The curvature of the energy in N for the spin-1/2 XXZ model on a cube

The bonds ⟨ij⟩ are 1–2, 1–4, 1–5, 2–3, 2–6, 3–4, 3–7, 4–8, 5–6, 5–8, 6–7, 7–8. H = Σ J [SᵢˣSⱼˣ + SᵢʸSⱼʸ + Δ SᵢᶻSⱼᶻ], in the sector whose total Sᶻ is N below its maximum. With E(N) the lowest eigenvalue, is G = E(N + 1) + E(N − 1) − 2E(N) positive?
  (a) N = 4; J = 4; Δ = 4
  (b) N = 4; J = 4; Δ = 3

Bounds are rounded outwards (lower ones down, upper ones up). Percentages come from the rounded numbers as printed.

(a) Take N = 3. Turn sites 1, 3, 6 and 8 by π about z, which reverses the sign of the transverse terms (Marshall). No off-diagonal element is positive, so by Perron–Frobenius some ground state is nonnegative and has every symmetry. Up to the site permutations (1 2 3 7 8 5)(4 6), (1 3)(5 7) and (1 6)(4 7), the amplitudes (with their weights) are ψ₁ on ↓↓↓↑↑↑↑↑ (24), ψ₂ on ↓↓↑↑↑↑↓↑ (24), ψ₃ on ↓↑↓↑↑↓↑↑ (8). The weight w counts the configurations that share an amplitude. H is symmetric for the squared norm Σ wψ², and ⟨H⟩ = Σ wψ(Hψ)/Σ wψ². On the amplitudes, H acts as
  (Hψ)₁ = 4ψ₁ − 4ψ₂ − 2ψ₃
  (Hψ)₂ = −4ψ₁ − 14ψ₂ − 4ψ₃
  (Hψ)₃ = −6ψ₁ − 12ψ₂ − 24ψ₃
For any positive ψ, the lowest level is a weighted average of the entry-by-entry ratios Hψ/ψ, as the overlap of ψ with that nonnegative ground state shows. So the least ratio is a lower bound (Barta), while ⟨H⟩ is an upper bound. ψ = (4, 12, 39) gives Hψ = (−110, −340, −1104), with ratios of about −27.5, −28.33, −28.31. The least gives E(3) ≥ −85/3 ≥ −28.3334, and ⟨H⟩ = (−10560 − 97920 − 344448)/(384 + 3456 + 12168) ≤ −28.2938.

Take N = 4. The amplitudes (with their weights) are ψ₁ on ↓↓↓↓↑↑↑↑ (6), ψ₂ on ↓↓↓↑↓↑↑↑ (24), ψ₃ on ↓↓↓↑↑↓↑↑ (8), ψ₄ on ↓↓↓↑↑↑↑↓ (24), ψ₅ on ↓↓↑↑↑↑↓↓ (6), ψ₆ on ↓↑↓↑↑↓↑↓ (2). Now
  (Hψ)₁ = 16ψ₁ − 8ψ₄
  (Hψ)₂ = −4ψ₃ − 8ψ₄
  (Hψ)₃ = −12ψ₂
  (Hψ)₄ = −2ψ₁ − 8ψ₂ − 16ψ₄ − 4ψ₅ − 2ψ₆
  (Hψ)₅ = −16ψ₄ − 16ψ₅
  (Hψ)₆ = −24ψ₄ − 48ψ₆
ψ = (1, 1, 1, 3, 2, 40) gives Hψ = (−8, −28, −12, −146, −80, −1992), with ratios of about −8, −28, −12, −48.67, −40, −49.8. The least gives E(4) ≥ −249/5 = −49.8, and ⟨H⟩ = (−48 − 672 − 96 − 10512 − 960 − 159360)/(6 + 24 + 8 + 216 + 24 + 3200) ≤ −49.3525.

Take N = 5. The amplitudes (with their weights) are ψ₁ on ↓↓↓↓↓↑↑↑ (24), ψ₂ on ↓↓↓↑↓↑↓↑ (24), ψ₃ on ↓↓↓↑↑↓↑↓ (8). Now
  (Hψ)₁ = 4ψ₁ − 4ψ₂ − 2ψ₃
  (Hψ)₂ = −4ψ₁ − 14ψ₂ − 4ψ₃
  (Hψ)₃ = −6ψ₁ − 12ψ₂ − 24ψ₃
ψ = (4, 12, 39) gives Hψ = (−110, −340, −1104), with ratios of about −27.5, −28.33, −28.31. The least gives E(5) ≥ −85/3 ≥ −28.3334, and ⟨H⟩ = (−10560 − 97920 − 344448)/(384 + 3456 + 12168) ≤ −28.2938.

Hence G ≥ −28.3334 − 28.3334 − 2·(−49.3525) = 42.0382 and G ≤ −28.2938 − 28.2938 − 2·(−49.8) = 43.0124, a range of 2.3% of the uncertified numerical value 42.598. So G > 0, and at any chemical potential μ strictly between −21.0191 and 21.0191, E − μN is lower at N = 4 than at 3 or 5.

(b) Take N = 3. Up to the site permutations (1 2 3 7 8 5)(4 6), (1 3)(5 7) and (1 6)(4 7), the amplitudes (with their weights) are ψ₁ on ↓↓↓↑↑↑↑↑ (24), ψ₂ on ↓↓↑↑↑↑↓↑ (24), ψ₃ on ↓↑↓↑↑↓↑↑ (8). Now
  (Hψ)₁ = 2ψ₁ − 4ψ₂ − 2ψ₃
  (Hψ)₂ = −4ψ₁ − 12ψ₂ − 4ψ₃
  (Hψ)₃ = −6ψ₁ − 12ψ₂ − 18ψ₃
ψ = (4, 11, 28) gives Hψ = (−92, −260, −660), with ratios of about −23, −23.64, −23.57. The least gives E(3) ≥ −260/11 ≥ −23.6364, and ⟨H⟩ = (−8832 − 68640 − 147840)/(384 + 2904 + 6272) ≤ −23.5682.

Take N = 4. The amplitudes (with their weights) are ψ₁ on ↓↓↓↓↑↑↑↑ (6), ψ₂ on ↓↓↓↑↓↑↑↑ (24), ψ₃ on ↓↓↓↑↑↓↑↑ (8), ψ₄ on ↓↓↓↑↑↑↑↓ (24), ψ₅ on ↓↓↑↑↑↑↓↓ (6), ψ₆ on ↓↑↓↑↑↓↑↓ (2). Now
  (Hψ)₁ = 12ψ₁ − 8ψ₄
  (Hψ)₂ = −4ψ₃ − 8ψ₄
  (Hψ)₃ = −12ψ₂
  (Hψ)₄ = −2ψ₁ − 8ψ₂ − 12ψ₄ − 4ψ₅ − 2ψ₆
  (Hψ)₅ = −16ψ₄ − 12ψ₅
  (Hψ)₆ = −24ψ₄ − 36ψ₆
ψ = (1, 1, 1, 3, 2, 30) gives Hψ = (−12, −28, −12, −114, −72, −1152), with ratios −12, −28, −12, −38, −36, −38.4. The least gives E(4) ≥ −192/5 = −38.4, and ⟨H⟩ = (−72 − 672 − 96 − 8208 − 864 − 69120)/(6 + 24 + 8 + 216 + 24 + 1800) ≤ −38.0327.

Take N = 5. The amplitudes (with their weights) are ψ₁ on ↓↓↓↓↓↑↑↑ (24), ψ₂ on ↓↓↓↑↓↑↓↑ (24), ψ₃ on ↓↓↓↑↑↓↑↓ (8). Now
  (Hψ)₁ = 2ψ₁ − 4ψ₂ − 2ψ₃
  (Hψ)₂ = −4ψ₁ − 12ψ₂ − 4ψ₃
  (Hψ)₃ = −6ψ₁ − 12ψ₂ − 18ψ₃
ψ = (4, 11, 28) gives Hψ = (−92, −260, −660), with ratios of about −23, −23.64, −23.57. The least gives E(5) ≥ −260/11 ≥ −23.6364, and ⟨H⟩ = (−8832 − 68640 − 147840)/(384 + 2904 + 6272) ≤ −23.5682.

Hence G ≥ −23.6364 − 23.6364 − 2·(−38.0327) = 28.7926 and G ≤ −23.5682 − 23.5682 − 2·(−38.4) = 29.6636, a range of 3.0% of the numerical value 29.283. So G > 0, and at any chemical potential μ strictly between −14.3963 and 14.3963, E − μN is lower at N = 4 than at 3 or 5.